Ising model on the pyrochlore lattice, with J₁, J₂ and h

The infinite pyrochlore lattice has sites (0,0,0), (1,1,0), (1,0,1), (0,1,1), repeated with periods (2,2,0), (2,0,2) and (0,2,2), with metric R² = x² + y² + z². Each site has a spin σ = ±1, and H = Σ J σᵢσⱼ − Σ h σᵢ, counting each pair once, with couplings labelled by symmetry class.

class | R² | example | pairs per site
1 | 2 | (0,0,0) to (1,1,0) | 3
2 | 6 | (0,0,0) to (2,−1,1) | 6

Bound the ground-state energy per site, E₀, for (J₁, J₂, h) = (4, −1, 9), (5, −1, 1), (4, 1, 2), (1, 1, 7), (1, −1, 5), (6, 2, 21), (−6, 4, 17) and (−3, 1, 1).

With spatial averages M = ⟨σ⟩ and C = ⟨σᵢσⱼ⟩, the energy per site is E = 3J₁C₁ + 6J₂C₂ − hM. An inequality that holds in every state of a small cluster can be averaged over all the cluster's symmetry images. That makes it a linear constraint on these moments in any configuration, periodic or not. Below, a, b, c, … are the values on a cluster's sites, in order, and brackets give the classes of their pairs. Each step adds a constraint that the last optimum violates, and minimizes E again. The steps were picked from a wider search, with the final certificate known.

For (4, −1, 9), E = −9M + 12C₁ − 6C₂. Term by term, E ≥ −27 at the moments (M, C₁, C₂) = (1, −1, 1).
On the pair a (0,0,0), b (1,1,0) [in class 1], L₁ = ⟨(1−a)(1−b)⟩ = 1 − 2M + C₁ ≥ 0. It was −2 at the last optimum; now linear programming gives E ≥ −18 at (0, −1, 1).
On the triangle a (0,0,0), b (1,1,0), c (2,−1,1) [ab in class 1; ac, bc in 2], ⟨(a+b−c)²⟩ = 3 + 2C₁ − 4C₂ ≥ 1, as the sum is odd, so L₂ = 1 + C₁ − 2C₂ ≥ 0. It was −2; now E ≥ −12 at (0, −1, 0).
On (0,0,0), (1,1,0), (1,0,1) [all pairs in class 1], (a+b+c)² ≥ 1 gives L₃ = 1 + 3C₁ ≥ 0. It was −2; now E ≥ −9 at (1/3, −1/3, 1/3).
On the regular tetrahedron a (0,0,0), b (1,1,0), c (1,0,1), d (0,1,1) [all pairs in class 1], ⟨(a+b+c+d−1)²⟩ = 5 − 8M + 12C₁ ≥ 1, so L₄ = 1 − 2M + 3C₁ ≥ 0. It was −2/3; now E ≥ −15/2 at (1/2, 0, 1/2).
The certificate is E + 15/2 = (9/4)L₁ + 3L₂ + (9/4)L₄, in which no term is negative. From above, a search of periodic cells suggests σ = −1 only at (0,0,0), (2,3,1), (3,1,2), (1,2,3), with periods (4,0,0), (0,4,0), (0,0,4) (16-site cell). Per cell 24 of 48 and 24 of 96 pairs are antiparallel, which matches the optimum, so E₀ = −15/2.
Relative to the ordering energy (a uniformly random configuration’s energy minus this one’s), 15/2, the gap went 260%, 140%, 60%, 20%, 0, and dropping one constraint reopens it to 20% (L₁), 40% (L₂) or 20% (L₄). For general couplings the multipliers are (3h − 6J₁ − 6J₂)/4 on L₁, −3J₂ on L₂ and (6J₁ + 6J₂ − h)/4 on L₄. Varying h alone, the proof holds for 6 ≤ h ≤ 18. Below 6 the structure is beaten by σ = −1 only where 2x + y ≡ 0, 3 mod 4 (8-site cell), with moments (0, −1/3, 1/3). Above 18 it is beaten by σ = +1 everywhere, with moments (1, 1, 1).

For (5, −1, 1), E = −M + 15C₁ − 6C₂. With L₁ to L₄, E ≥ −7 at (0, −1/3, 1/3).
The certificate is E + 7 = 3L₂ + (7/2)L₃ + (1/2)L₄. Take σ = −1 only where 2x + y ≡ 0, 3 mod 4 (8-site cell). Per cell 16 of 24 and 16 of 48 pairs are antiparallel, which matches the optimum, so E₀ = −7.
Relative to the ordering energy, 7, dropping one constraint reopens the gap to 57% (L₂), 100% (L₃) or 4.8% (L₄). As C₂ = 1/3 − (1/2)L₂ + (1/6)L₃, any configuration within ε of E₀ has 1/3 − (1/6)ε ≤ C₂ ≤ 1/3 + (1/21)ε.

For (4, 1, 2), E = −2M + 12C₁ + 6C₂. With L₁ to L₄, E ≥ −10 at (0, −1/3, −1).
On (2,2,0), (1,0,1), (3,1,2) [all pairs in class 2], (a+b+c)² ≥ 1 gives L₅ = 1 + 3C₂ ≥ 0. It was −2; now E ≥ −6 at (0, −1/3, −1/3).
The certificate is E + 6 = 3L₃ + L₄ + 2L₅. Take σ = −1 only where z ≡ 0 mod 2 (4-site cell). Per cell 8 of 12 and 16 of 24 pairs are antiparallel, which matches the optimum, so E₀ = −6.
Relative to the ordering energy, 6, the gap went 67%, 0, and dropping one constraint reopens it to 100% (L₃), 11% (L₄) or 67% (L₅). For general couplings the multipliers are (2J₁ − h)/2 on L₃, h/2 on L₄ and 2J₂ on L₅. Varying h alone, the proof holds for 0 ≤ h ≤ 8.

For (1, 1, 7), E = −7M + 3C₁ + 6C₂. With L₁ to L₅, E ≥ −6 at (1, 1, −1/3).
On (0,0,0), (2,−1,1) [in class 2], L₆ = ⟨(1−a)(1−b)⟩ = 1 − 2M + C₂ ≥ 0. It was −4/3; now E ≥ −14/3 at (1/3, −1/9, −1/3).
On the tetrahedron a (−1,−1,0), b (0,0,0), c (1,0,1), d (0,1,1) [ab, bc, bd, cd in 1; ac, ad in 2], ⟨(a+b+c+d−1)²⟩ = 5 − 8M + 8C₁ + 4C₂ ≥ 1, so L₇ = 1 − 2M + 2C₁ + C₂ ≥ 0. It was −2/9; now E ≥ −13/3 at (1/3, 0, −1/3).
On a (1,1,0), b (2,2,0), c (1,0,1), d (0,1,1), e (3,2,1), f (2,0,2), add these lines, whose means follow the arrows:
  −3(a + b + c + f) − 4d → −16M
  2(ad + cd) + ab + ac + cf − be → 6C₁
  2(af + bc + bd + df) + ae + ef → 10C₂
  bf − ce → 0, in a further class 3, with R² = 8
Over 2⁶ states the least sum is −8, so L₈ = 4 − 8M + 3C₁ + 5C₂ ≥ 0. It was −1/3; now E ≥ −61/15 at (4/15, −1/15, −1/3).
On a (1,1,0), b (1,0,1), c (3,2,1), d (2,3,1), e (2,0,2), f (0,2,2), add:
  −(a + b + c + d + e + f) → −6M
  ab + be + cd → 3C₁
  ac + ad + ae + af + bf + ce + df → 7C₂
Over 2⁶ states the least sum is −4, so L₉ = 4 − 6M + 3C₁ + 7C₂ ≥ 0. It was −2/15; now E ≥ −4 at (1/3, 1/9, −1/3).
The certificate is E + 4 = (1/2)L₈ + (1/2)L₉. Take σ = −1 only where z ≡ 0 mod 3 (12-site cell). Per cell 16 of 36 and 48 of 72 pairs are antiparallel, which matches the optimum, so E₀ = −4.
Relative to the ordering energy, 4, the gap went 50%, 17%, 8.3%, 1.7%, 0, and dropping one constraint reopens it to 3.1% (L₈) or 1.7% (L₉). The simpler choice of σ = −1 only where x − y + z ≡ 2 mod 4 (4-site cell) has moments (1/2, 0, 0), so the certificate's nonzero term is L₉ = 1, and it lies (1/2)·1 = 1/2 above the lower bound.

For (1, −1, 5), E = −5M + 3C₁ − 6C₂. With L₁ to L₉, E ≥ −8 at (1, 1, 1).
The certificate is E + 8 = (5/2)L₁ + (1/2)L₂ + 5(1 − C₂). Take σ = +1 everywhere. Per cell 0 of 12 and 0 of 24 pairs are antiparallel, which matches the optimum, so E₀ = −8.
Relative to the ordering energy, 8, dropping one constraint reopens the gap to 6.3% (L₂). Dropping just L₁ costs nothing. For general couplings the multipliers are h/2 on L₁, (6J₁ − h)/2 on L₂ and h − 6J₁ − 6J₂ on (1 − C₂). Varying h alone, the proof holds for 0 ≤ h ≤ 6.

For (6, 2, 21), E = −21M + 18C₁ + 12C₂. With L₁ to L₉, E ≥ −183/17 at (5/17, −1/17, −5/17).
On a (0,−2,−2), b (−2,0,−2), c (0,−1,−1), d (−1,0,−1), e (−2,−2,0), f (−1,−1,0), g (0,0,0), k (1,1,0), l (2,2,0), m (1,0,1), o (0,1,1), p (2,0,2), r (0,2,2), add:
  −(a + b + e + l + p + r) − 6(c + d + f + g + k + m + o) → −48M
  3(cd + cf + cg + df + dg + fg + gk + gm + go + km + ko + mo) + ac + bd + ef + kl + mp + or → 42C₁
  3(ck + cm + dk + do + fm + fo) + ad + af + bc + bf + ce + de + kp + kr + lm + lo + mr + op → 30C₂
Over 2¹³ states the least sum is −24, so L₁₀ = 4 − 8M + 7C₁ + 5C₂ ≥ 0. It was −4/17; now E ≥ −21/2 at (1/2, 0, 0).
The certificate is E + 21/2 = (3/4)L₄ + (3/4)L₆ + (9/4)L₁₀. Take σ = −1 only where x − y + z ≡ 2 mod 4 (4-site cell). Per cell 6 of 12 and 12 of 24 pairs are antiparallel, which matches the optimum, so E₀ = −21/2.
Relative to the ordering energy, 21/2, the gap went 2.5%, 0, and dropping one constraint reopens it to 2.5% (L₁₀). Dropping just L₄ or L₆ costs nothing. As C₂ = −(7/10)L₄ − (1/2)L₆ + (3/10)L₁₀, any configuration within ε of E₀ has −(14/15)ε ≤ C₂ ≤ (2/15)ε.

For (−6, 4, 17), E = −17M − 18C₁ + 24C₂. With L₁ to L₁₀, E ≥ −95/3 at (1/3, 1, −1/3).
On (−1,−1,0), (0,0,0), (1,0,1) [ab, bc in 1; ac in 2], (a−b+c)² ≥ 1 gives L₁₁ = 1 − 2C₁ + C₂ ≥ 0. It was −4/3; now E ≥ −59/3 at (1/3, 1/3, −1/3).
On a (4,0,0), b (1,1,0), c (2,2,0), d (1,0,1), e (3,1,2) [bc, bd in 1; ae, cd, ce, de in 2; ac, be in 3; ab, ad in a further class 4, with R² = 10], ⟨(a−b+2c+d+2e−2)²⟩ = 15 − 20M − 6C₁ + 20C₂ ≥ 1, so L₁₂ = 7 − 10M − 3C₁ + 10C₂ ≥ 0. It was −2/3; now E ≥ −278/15 at (4/15, 1/3, −1/3).
On a (1,1,0), b (2,2,0), c (1,0,1), d (0,1,1), e (3,2,1), f (3,1,2), g (0,2,2) [ab, ac, ad, be, cd, dg, ef in 1; ae, ag, bc, bd, bf, cf, cg in 2; af, bg, ce in 3; de, df, eg, fg in 4], ⟨(2b+c+d+f+g−a−e−1)²⟩ = 11 − 8M − 10C₁ + 16C₂ ≥ 1, so L₁₃ = 5 − 4M − 5C₁ + 8C₂ ≥ 0. It was −2/5; now E ≥ −129/7 at (3/7, 3/7, −1/7).
On a cluster of 19 sites, optimized weights (not listed), checked on all 2¹⁹ states, give L₁₄ = 4 − 5M − 3C₁ + 6C₂ ≥ 0. It was −2/7; now E ≥ −35/2 at (1/2, 1/2, 0).
The certificate is E + 35/2 = (3/8)L₆ + (33/8)L₁₁ + (13/4)L₁₄. Take σ = −1 only at (0,0,0), (1,1,0), (1,0,1), (0,1,1), with periods (4,0,0), (0,4,0), (0,0,4) (16-site cell). Per cell 12 of 48 and 48 of 96 pairs are antiparallel, which matches the optimum, so E₀ = −35/2.
Relative to the ordering energy, 35/2, the gap went 81%, 12%, 5.9%, 5.3%, 0, and dropping one constraint reopens it to 0.66% (L₆), 17% (L₁₁) or 5.3% (L₁₄). The simpler choice of σ = −1 only where z ≡ 0 mod 3 (12-site cell) has moments (1/3, 1/9, −1/3), so the certificate's nonzero term is L₁₁ = 4/9, and it lies (33/8)·(4/9) = 11/6 above the lower bound.

For (−3, 1, 1), E = −M − 9C₁ + 6C₂. With L₁ to L₁₄, E ≥ −31/6 at (1/6, 1/3, −1/3).
On a (1,−1,−2), b (2,0,−2), c (−1,1,−2), d (0,2,−2), e (0,−1,−1), f (−1,0,−1), g (3,0,−1), k (0,3,−1), l (3,−1,0), m (1,1,0), o (−1,3,0), p (2,−1,1), r (−1,2,1), s (3,2,1), t (2,3,1), u (2,0,2), v (3,1,2), w (0,2,2), β (1,3,2), add:
  −4(b + d + e + f + g + k + p + r + s + t + u + w) − 8m → −56M
  −5(ab + ae + cd + cf + gl + ko + lp + or + sv + tβ + uv + wβ) − 6(bg + dk + ef + pu + rw + st) → −96C₁
  6(be + df + gp + kr + su + tw) + 4(af + ag + bl + ce + ck + do + lu + ow + pv + rβ + sβ + tv) + 2(bm + dm + em + fm + gm + km + mp + mr + ms + mt + mu + mw) → 108C₂
  2(bd + ep + fr + gs + kt + uw) − 2(ac + al + co + lv + oβ + vβ) → 0, in class 3
  ad + ap + bc + cr + el + fo + gv + kβ + ls + ot + uβ + vw − (bf + bp + de + dr + eg + fk + gu + kw + ps + rt + sw + tu) → 0, in class 4
Over 2¹⁹ states the least sum is −76, so L₁₅ = 19 − 14M − 24C₁ + 27C₂ ≥ 0. It was −1/3; now E ≥ −36/7 at (1/7, 1/3, −1/3).
On a cluster of 19 sites, optimized weights (not listed), checked on all 2¹⁹ states, give L₁₆ = 76 − 38M − 111C₁ + 117C₂ ≥ 0. It was −38/7; now E ≥ −488/97 at (41/97, 45/97, −7/97).
The certificate is E + 488/97 = (615/194)L₁₁ + (3/194)L₁₅ + (2/97)L₁₆. Take σ = −1 only where y ≡ 0, 1 mod 4 (8-site cell). Per cell 8 of 24 and 32 of 48 pairs are antiparallel, and the moments are (0, 1/3, −1/3), so −488/97 ≤ E₀ ≤ −5. The gap, (3/194)·2 = 3/97, comes from L₁₅ = 2. The search did not close it.
Relative to the ordering energy, 5, the gap went 3.3%, 2.9%, 0.62%, and dropping one constraint widens it to 63% (L₁₁), 0.66% (L₁₅) or 2.9% (L₁₆). The simpler choice of σ = +1 everywhere has moments (1, 1, 1), so the certificate's nonzero terms are L₁₅ = 8 and L₁₆ = 44, and it lies (3/194)·8 + (2/97)·44 = 100/97 above the lower bound.

The searches whose results were kept took 5 s.